Lehmann's bounds on three ¹Σg⁺ levels of H₆⁴⁺ (line, R = 1.25 bohr)

Two electrons move in the continuum around fixed nuclei: H(1), H(2), H(3), H(4), H(5) and H(6) lie on a line in that order, with spacing R, where R = 1.25. In atomic units Ĥ = h₁ + h₂ + 1/r₁₂, with h = −∇²/2 − 1/r_H(1) − 1/r_H(2) − 1/r_H(3) − 1/r_H(4) − 1/r_H(5) − 1/r_H(6). Energies omit the nuclear repulsion, 5·1/1.25 + 4·1/2.5 + 3·1/3.75 + 2·1/5 + 1/6.25 = 6.96. The point group is D∞h, of whose rotations about the z axis only multiples of 45° are used to sort the states. In the sector ¹Σg⁺ (totally symmetric), the levels are E₀ ≤ E₁ ≤ …, with each multiplet counted once. Enclose the lowest few together.

Energy bounds are rounded outwards (lower ones and ρ down, upper ones up), and certified gaps are rounded up. Heights above E₀ and their percentages come from the printed bounds.

The states of h below −1.16 are counted by the eigenvalues above 1 of its Birman–Schwinger kernel. Expanding that in 1224 Sturmians, with a bound on the rest, shows that eigenvalue number 16 is at most 0.981, so there are only 15: 4×σg + 3×σu + 2×πu + πg + δg. Gaussian orbitals |i⟩ approximate those, and 2×πu + 3×σu + 2×σg + πg + δg more allow for correlation. Bounds on their residuals prove h ≥ Σ eᵢ|i⟩⟨i| − 1.16(1 − P), where P projects on all 28. These are the main ones used below, with their radius about the centre of charge, their mean inverse distance from each kind of centre (which shows where they sit) and their e:

orbital | √⟨r²⟩ | ⟨1/r_H(1)⟩ | ⟨1/r_H(2)⟩ | ⟨1/r_H(3)⟩ | e
1σg | 1.43 | 0.36 | 0.65 | 1.03 | −3.1846
1σu | 2.10 | 0.49 | 0.80 | 0.67 | −2.8124
2σg | 2.51 | 0.60 | 0.66 | 0.60 | −2.3906
2σu | 2.84 | 0.63 | 0.51 | 0.60 | −1.9245
3σg | 2.9 | 0.29 | 0.41 | 0.44 | −1.5060
4σg | 3.3 | 0.52 | 0.50 | 0.49 | −1.4386

Without repulsion a configuration has its bare energy, the sum of its e. A state with an electron outside P is only known to lie above −3.1846 − 1.16 = −4.3446, a ceiling on every bound from these orbitals. Bazley's projection restores part of the repulsion: by Cauchy–Schwarz, 1/r₁₂ is at least the operator that is (Q r₁₂ Q)⁻¹ on a set Q of configurations and 0 elsewhere, so that replacement lowers every level.

Alone in Q, a configuration is lifted by 1/⟨r₁₂⟩, which is less than its true ⟨1/r₁₂⟩, while the others stay at their bare energies. The lowest few are:

sector | configuration | bare | ⟨r₁₂⟩ | bare + 1/⟨r₁₂⟩ | ⟨1/r₁₂⟩
¹Σg⁺ | (1σg)² | −3.1846 − 3.1846 = −6.3692 | 1.808 | −5.82 | 0.750
¹Σg⁺ | (1σu)² | −2.8124 − 2.8124 = −5.6248 | 2.598 | −5.24 | 0.598
¹Σg⁺ | 1σg 2σg | −3.1846 − 2.3906 = −5.5752 | 2.497 | −5.17 | 0.630
¹Σg⁺ | (2σg)² | −2.3906 − 2.3906 = −4.7812 | 3.071 | −4.46 | 0.527
¹Σg⁺ | 1σu 2σu | −2.8124 − 1.9245 = −4.7369 | 2.959 | −4.40 | 0.576
¹Σg⁺ | 1σg 3σg | −3.1846 − 1.5060 = −4.6906 | 3.004 | −4.36 | 0.430
¹Σg⁺ | 1σg 4σg | −3.1846 − 1.4386 = −4.6232 | 3.215 | −4.31 | 0.481

That projection supplies a ρ ≤ Eₙ. Take the lowest n Ritz functions ψ of K correlated Gaussians, with upper bounds λ and residuals r = (Ĥ − λ)ψ. If their matrix of (Ĥ − x)(Ĥ − ρ) has k negative eigenvalues, then at least k levels lie between x and ρ, so Eₙ₋ₖ > x. That is Lehmann's bound. Even with half its kinetic energy, h is certified to stay above −4.2. So with T the electrons' kinetic energy and any s > 0, Ĥ + c ≥ (T + s)/2 for c = 8.4 + s/2. Dividing the product by Ĥ + c gives a weighted bound, in which (ρ + c)μ takes the place of ‖r‖² when x is near λ, for a certified μ ≥ 2⟨r|(T + s)⁻¹|r⟩. For comparison, "one by one" estimates the gap from applying that to single functions from the top down, each taking as its ρ the better of the result for the level above and Bazley's bound on it.

¹Σg⁺ has 6·7/2 (σg⊗σg) + 6·7/2 (σu⊗σu) + 4·5/2 (πu⊗πu) + 2·3/2 (πg⊗πg) + 2·3/2 (δg⊗δg) = 58 configurations. With Q made from the lowest orbitals:

orbitals | size of Q | E₀ ≥ | E₁ ≥ | E₂ ≥ | E₃ ≥
1 | 1 | −5.8161 | −5.6248 | −5.5752 | −4.7812
2 | 2 | −5.8046 | −5.5752 | −5.1871 | −4.7812
3 | 4 | −5.7920 | −5.2243 | −5.0038 | −4.7369
4 | 6 | −5.7897 | −5.2059 | −5.0023 | −4.6906
8 | 8 | −5.7851 | −5.2030 | −5.0006 | −4.6906
15 | 21 | −5.7775 | −5.1935 | −4.9702 | −4.4350
21 | 35 | −5.7708 | −5.1837 | −4.9647 | −4.4249
28 | 58 | −5.7638 | −5.1756 | −4.9512 | −4.4204

Take n = 3, ρ = −4.421, s = 2 and c = 9.4. In brackets is each Ritz value's gap to its weighted lower bound, with both rounded outwards:

K | λ₀ | λ₁ | λ₂ | seconds
6 | −5.667 (1.042) | −5.011 (1.249) | −4.776 (1.277) | 0.3
12 | −5.715 (0.253) | −5.105 (0.623) | −4.864 (0.795) | 0.7
24 | −5.739 (0.075) | −5.140 (0.177) | −4.904 (0.293) | 1.5
48 | −5.746 (0.019) | −5.150 (0.045) | −4.916 (0.080) | 4.1
96 | −5.7479 (0.0028) | −5.1529 (0.0081) | −4.919 (0.014) | 14
192 | −5.74820 (0.00032) | −5.15340 (0.00085) | −4.9202 (0.0016) | 55

At K = 192, the certified gaps compare with the estimates from the matrix's diagonal alone:

level | ‖r‖²/(ρ − λ) | unweighted gap | μ(ρ + c)/(ρ − λ) | weighted gap | one by one
E₀ | 0.0901/1.32720 ≈ 0.068 | 0.069 | 8.21×10⁻⁵·4.979/1.32720 ≈ 0.00031 | 0.00032 | 0.00059
E₁ | 0.0999/0.73240 ≈ 0.14 | 0.14 | 0.000124·4.979/0.73240 ≈ 0.00084 | 0.00085 | 0.0024
E₂ | 0.0942/0.4992 ≈ 0.19 | 0.19 | 0.000153·4.979/0.4992 ≈ 0.0015 | 0.0016 | 0.0015

level | leading configurations (uncertified) | best enclosure | height above E₀
E₀ | (1σg)² 86%, (1σu)² 7% | [−5.74852, −5.74820] | —
E₁ | (1σu)² 54%, 1σg 2σg 27% | [−5.15425, −5.15340] | [0.59395, 0.59512] (±0.098%)
E₂ | 1σg 2σg 58%, (1σu)² 31% | [−4.9218, −4.9202] | [0.82640, 0.82832] (±0.12%)